Delsarte–Yudin and Cohn–Woo three-point bounds for 20 axes on ℝP⁵ with the Riesz repulsion 1/r^(3/2)

N = 20 undirected axes in ℝ⁶ act as classical particles. Two at an angle θ have the distance r = sin θ. The energy E sums 1/r^(3/2) over all 190 pairs, and E₀ is its minimum.

Bounds are rounded outwards (lower ones down, upper ones up). The percentages that pairs and triples leave or close come from the printed bounds.

With t = cos²θ, a pair has f(t) = 1/(1 − t)^(3/4). The zonal polynomials of ℝP⁵ are P₁ = (6t − 1)/5, P₂ = (80t² − 48t + 3)/35, P₃ = (112t³ − 120t² + 30t − 1)/21, P₄ = (2304t⁴ − 3584t³ + 1680t² − 240t + 5)/165, … By the addition theorem, each structure factor S_k = 1 + (1/10) Σ_pairs P_k(t) is a sum of squares. For h = Σ c_k P_k,
E = 200 c₀ − 10 h(1) + Σ_pairs (f − h) + 10 Σ_(k≥1) c_k S_k,
so E₀ ≥ 200 c₀ − 10 h(1) if h ≤ f and c₁, c₂, … ≥ 0.

Where should h touch f? The uniform moments are ⟨t^j⟩ = 1/6, 1/16, … If S₁ to S_m vanished, a particle's 19 partners would have Σ t^j = 20⟨t^j⟩ − 1 = 7/3, 1/4, … up to j = m. Rule m, the Gauss or Radau quadrature for these sums, puts w partners at each root t of a polynomial. As f's derivatives are nonnegative, its Hermite interpolant there is an h ≤ f. Each has c_k ≥ 0, and proves E₀ ≥ 10 Σ w f. The last column is the rule's own 1 + Σ w P_(m+1)(t), which no real configuration can make negative. All entries are calculated from the unrounded t and w.
m | polynomial | t (w) | f(t) | lower bound | S_(m+1)
1 | 57t − 7 | 0.123 (19) | 1.103 | 209.619 | 0.084
At m = 2 the rule needs w = −2.8 at t = 0. Rule 1 has S₃ = 2.0, S₄ = 0.40, S₅ = 1.2, S₆ = 1.1, S₇ = 0.79, and nothing negative up to k = 12, so by duality those degrees add nothing.

The tangent at t = 0.12 is, to 5 decimals,
h = 1.10062 + 0.93803(t − 0.12)
= 0.98806 + 0.93803t
= 1.1444 + 0.78169 P₁.
Here f − h = (t − 0.12)² f⁽²⁾(ξ)/2 ≥ 0, h(1) = 1.92609 and E₀ ≥ 209.61.

Rule 1 needs equiangular axes with Σ_z (x·z)(z·y) = (10/3) x·y. Among the 18 triangles on a pair, positive minus negative products of cosines would number (4/3)/√t = 3.8048, so 10.9024 would be positive, which isn't an integer. About one particle, each of its partners would see others at azimuthal cosines 0.259 (×10.902), −0.539 (×7.098), so (from the unrounded values) their structure factors on S⁴ would start 0, 0, 0.13, 0.06, 2.55, 1.66, −0.18, first negative at k = 7.

For three distinct particles x, y, z let u = x·y, v = x·z, p = y·z − uv and q = (1 − u²)(1 − v²). The zonal polynomials of the azimuths about x become Q₀ = 1, Q₁ = p, Q₂ = (5p² − q)/4, Q₃ = (7p³ − 3pq)/4, Q₄ = (21p⁴ − 14p²q + q²)/8, Q₅ = (33p⁵ − 30p³q + 5pq²)/8, … Averaged over triples, for i, j of the parity of k, M_k[i, j] = 18⟨u^i v^j Q_k⟩ + ⟨u^(i+j) (1 − u²)^k⟩ is positive semidefinite, by the same addition theorem, and the Gram determinant requires q ≥ p². A semidefinite program adds this up to total degree D, and interval arithmetic verifies its bound.
D | moments | nearest shells t (w) with w > 0.06, uncertified | lower bound | seconds
8 | 14 | 0.12 (19) | no gain | 0.2
12 | 33 | 0.12 (19) | no gain | 0.5
16 | 63 | 0 (0.8), 0.12 (2.7), 0.13 (15.5) | 209.727 | 1.7
20 | 107 | 0.002 (0.8), 0.13 (18.2) | 209.728 | 3.8

The best of 1000 numerical descents has, numerically, 2 kinds of site (16 + 4). Its pairs lie at t = 0 (×6), 0.043 (×8), 0.091 (×64), 0.151 (×64), 0.157 (×48), where f = 1.000, 1.034, 1.074, 1.131, 1.137 (at the unrounded t). Its verified energy gives 209.728 ≤ E₀ ≤ 209.940. Random positions average 231.88, so the correlation energy (the amount that the upper bound saves) is 21.94. Pairs alone leave 1.5% of the correlation energy. Triples close 0% of that at D = 8, 0% at D = 12, 33.6% at D = 16 and 34.0% at D = 20, leaving 0.97%.

At D = 16 the gain over pairs (uncertified) falls to 62% without M₁ and 92% without M₂. It stays above 95% without any one of q ≥ p², M₀, M₃, M₄ and M₅. These tests don't cover the other constraints. At D = 20, S₁ to S₃ are 0, 0.11, 1.9 in the relaxed optimum (where 0 means under 10⁻⁴) and 0.0048, 0.15, 1.9 in the trial. On the trial, the certificate's slack comes from M₇ (30%), M₁ (26%), penalized triangles (25%), M₂ (15%) and smaller terms (4%). No pair's slack can exceed the gap, so interval bounds on it show that a ground state has every r ≥ 0.24.